Sharing the field among bonds: the XYZ model in a field on a graph of six sites and six bonds

Each site has a spin ½ with Pauli matrices X, Y, Z, and a string is a product of these. Enclose the lowest eigenvalue E₀ of
  (a) H = −4X₁X₂ + Y₁Y₂ + Z₁Z₂ − 4X₂X₃ + Y₂Y₃ + Z₂Z₃ − 2X₂X₄ − Z₂Z₄ − 3X₄X₅ − Y₄Y₅ + Z₄Z₅ − 2X₄X₆ − Y₄Y₆ − 3X₅X₆ − Y₅Y₆ − 2Z₁ − 2Z₂ − 2Z₃ − 2Z₄ − 4Z₅ − 2Z₆
  (b) H = −5X₁X₂ − 2Y₁Y₂ − 5X₂X₃ − 2Y₂Y₃ − 3X₂X₄ − Y₂Y₄ + 2Z₂Z₄ − 3X₄X₅ − Y₄Y₅ − 3X₄X₆ − Y₄Y₆ − 3X₅X₆ − 2Y₅Y₆ − Z₅Z₆ − 4Z₁ − 6Z₂ − 4Z₃ − 6Z₄ − 3Z₅ − 3Z₆

Bounds are rounded outwards (lower ones down, upper ones up). Percentages come from the rounded numbers as printed.

(a) Giving each term its own lowest eigenvalue, E₀ ≥ −41. On one bond, ZZ = q = ±1 is conserved, so YY = −qXX and the second Z is q times the first. That leaves two anticommuting strings, so xXX + yYY + zZZ with fields −b and −b′ has the lowest level qz − √((x − qy)² + (b + qb′)²), listed below for q = 1 and then −1. Each site's field may be divided among its bonds so as to raise the total. Split H into the left sides of
  −4X₁X₂ + Y₁Y₂ + Z₁Z₂ − 2Z₁ − (1/2)Z₂ ≥ min(1 − √(5² + (5/2)²), −1 − √(3² + (3/2)²)) = 1 − 5√5/2
  −4X₂X₃ + Y₂Y₃ + Z₂Z₃ − 2Z₃ ≥ min(1 − √(5² + 2²), −1 − √(3² + 2²)) = −1 − √13
  −2X₂X₄ − Z₂Z₄ − (3/2)Z₂ + (3/2)Z₄ ≥ min(−1 − √(2² + 0²), 1 − √(2² + 3²)) = −3
  −3X₄X₅ − Y₄Y₅ + Z₄Z₅ − (5/2)Z₄ − 3Z₅ ≥ min(1 − √(2² + (11/2)²), −1 − √(4² + (1/2)²)) = −1 − √65/2
  −2X₄X₆ − Y₄Y₆ − Z₄ − Z₆ ≥ min(−√(1² + 2²), −√(3² + 0²)) = −3
  −3X₅X₆ − Y₅Y₆ − Z₅ − Z₆ ≥ min(−√(2² + 2²), −√(4² + 0²)) = −4
So E₀ ≥ −11 − 5√5/2 − √13 − √65/2 ≥ −24.2269.

For an upper bound, take these blocks side by side (unnormalized, with Z = 1 on ↑):
  5|↑↑↑⟩ + 3|↑↑↓⟩ + 4|↑↓↑⟩ + 3|↑↓↓⟩ + 3|↓↑↑⟩ + 2|↓↑↓⟩ + 3|↓↓↑⟩ + 2|↓↓↓⟩ on sites 1, 2 and 3, with ⟨Z₁⟩ = ⟨Z₃⟩ = 33/85, ⟨X₂⟩ = 84/85, ⟨Z₂⟩ = ⟨Z₁Z₂⟩ = ⟨Z₂Z₃⟩ = 9/85, ⟨X₁X₂⟩ = ⟨X₂X₃⟩ = 78/85, ⟨Y₁Y₂⟩ = ⟨Y₂Y₃⟩ = −6/85
  5|↑↑↑⟩ + 6|↑↑↓⟩ + 5|↑↓↑⟩ + 2|↑↓↓⟩ + 7|↓↑↑⟩ + 3|↓↑↓⟩ + 2|↓↓↑⟩ + 2|↓↓↓⟩ on sites 4, 5 and 6, with ⟨X₄⟩ = 67/78, ⟨Z₄⟩ = ⟨Y₅Y₆⟩ = 2/13, ⟨Z₅⟩ = 41/78, ⟨Z₆⟩ = 25/78, ⟨X₄X₅⟩ = 21/26, ⟨X₄X₆⟩ = 71/78, ⟨Y₄Y₅⟩ = 19/78, ⟨Y₄Y₆⟩ = 7/26, ⟨Z₄Z₅⟩ = −3/26, ⟨X₅X₆⟩ = 10/13
A term's mean is the product of its parts' means in the blocks. This gives ⟨H⟩ = −4·(78/85) − 6/85 + 9/85 − 4·(78/85) − 6/85 + 9/85 − 2·(84/85)·(67/78) − (9/85)·(2/13) − 3·(21/26) − 19/78 − 3/26 − 2·(71/78) − 7/26 − 3·(10/13) − 2/13 − 2·(33/85) − 2·(9/85) − 2·(33/85) − 2·(2/13) − 4·(41/78) − 2·(25/78) ≤ −21.1339.

Hence −24.2269 ≤ E₀ ≤ −21.1339, a gap of 15% of the trial energy's depth below the spectrum's mean (at 0). Numerically (uncertified) E₀ ≈ −21.3495, so the lower bound has 93% of the slack.

(b) Term by term, E₀ ≥ −60. Split H into the left sides of
  −5X₁X₂ − 2Y₁Y₂ − 4Z₁ − (5/2)Z₂ ≥ min(−√(3² + (13/2)²), −√(7² + (3/2)²)) = −√205/2
  −5X₂X₃ − 2Y₂Y₃ − (5/2)Z₂ − 4Z₃ ≥ −√205/2
  −3X₂X₄ − Y₂Y₄ + 2Z₂Z₄ − Z₂ − 2Z₄ ≥ min(2 − √(2² + 3²), −2 − √(4² + 1²)) = −2 − √17
  −3X₄X₅ − Y₄Y₅ − 2Z₄ − (3/2)Z₅ ≥ min(−√(2² + (7/2)²), −√(4² + (1/2)²)) = −√65/2
  −3X₄X₆ − Y₄Y₆ − 2Z₄ − (3/2)Z₆ ≥ −√65/2
  −3X₅X₆ − 2Y₅Y₆ − Z₅Z₆ − (3/2)Z₅ − (3/2)Z₆ ≥ min(−1 − √(1² + 3²), 1 − √(5² + 0²)) = −1 − √10
So E₀ ≥ −3 − √10 − √17 − √65 − √205 ≥ −32.6655.

For an upper bound, take these blocks side by side:
  2|↑⟩ − |↓⟩ on site 1, with ⟨X₁⟩ = −4/5, ⟨Y₁⟩ = 0, ⟨Z₁⟩ = 3/5
  7|↑↑↑⟩ − 4|↑↑↓⟩ − 4|↑↓↑⟩ + 2|↑↓↓⟩ − 5|↓↑↑⟩ + 2|↓↑↓⟩ + 2|↓↓↑⟩ − |↓↓↓⟩ on sites 2, 3 and 4, with ⟨X₂⟩ = −106/119, ⟨Y₂⟩ = ⟨Y₄⟩ = 0, ⟨Z₂⟩ = 3/7, ⟨Z₃⟩ = ⟨Z₄⟩ = 69/119, ⟨X₄⟩ = −96/119, ⟨X₂X₃⟩ = ⟨X₂X₄⟩ = 12/17, ⟨Y₂Y₃⟩ = ⟨Y₂Y₄⟩ = 12/119, ⟨Z₂Z₄⟩ = 3/17
  4|↑↑⟩ − 2|↑↓⟩ − 2|↓↑⟩ + |↓↓⟩ on sites 5 and 6, with ⟨X₅⟩ = ⟨X₆⟩ = −4/5, ⟨Y₅⟩ = ⟨Y₆⟩ = ⟨Y₅Y₆⟩ = 0, ⟨Z₅⟩ = ⟨Z₆⟩ = 3/5, ⟨X₅X₆⟩ = 16/25, ⟨Z₅Z₆⟩ = 9/25
This gives ⟨H⟩ = −5·(−4/5)·(−106/119) − 5·(12/17) − 2·(12/119) − 3·(12/17) − 12/119 + 2·(3/17) − 3·(−96/119)·(−4/5) − 3·(−96/119)·(−4/5) − 3·(16/25) − 9/25 − 4·(3/5) − 6·(3/7) − 4·(69/119) − 6·(69/119) − 3·(3/5) − 3·(3/5) ≤ −29.6816.

Hence −32.6655 ≤ E₀ ≤ −29.6816, a gap of 10% of the trial energy's depth below the spectrum's mean (at 0). Numerically E₀ ≈ −30.1209, so the lower bound has 85% of the slack.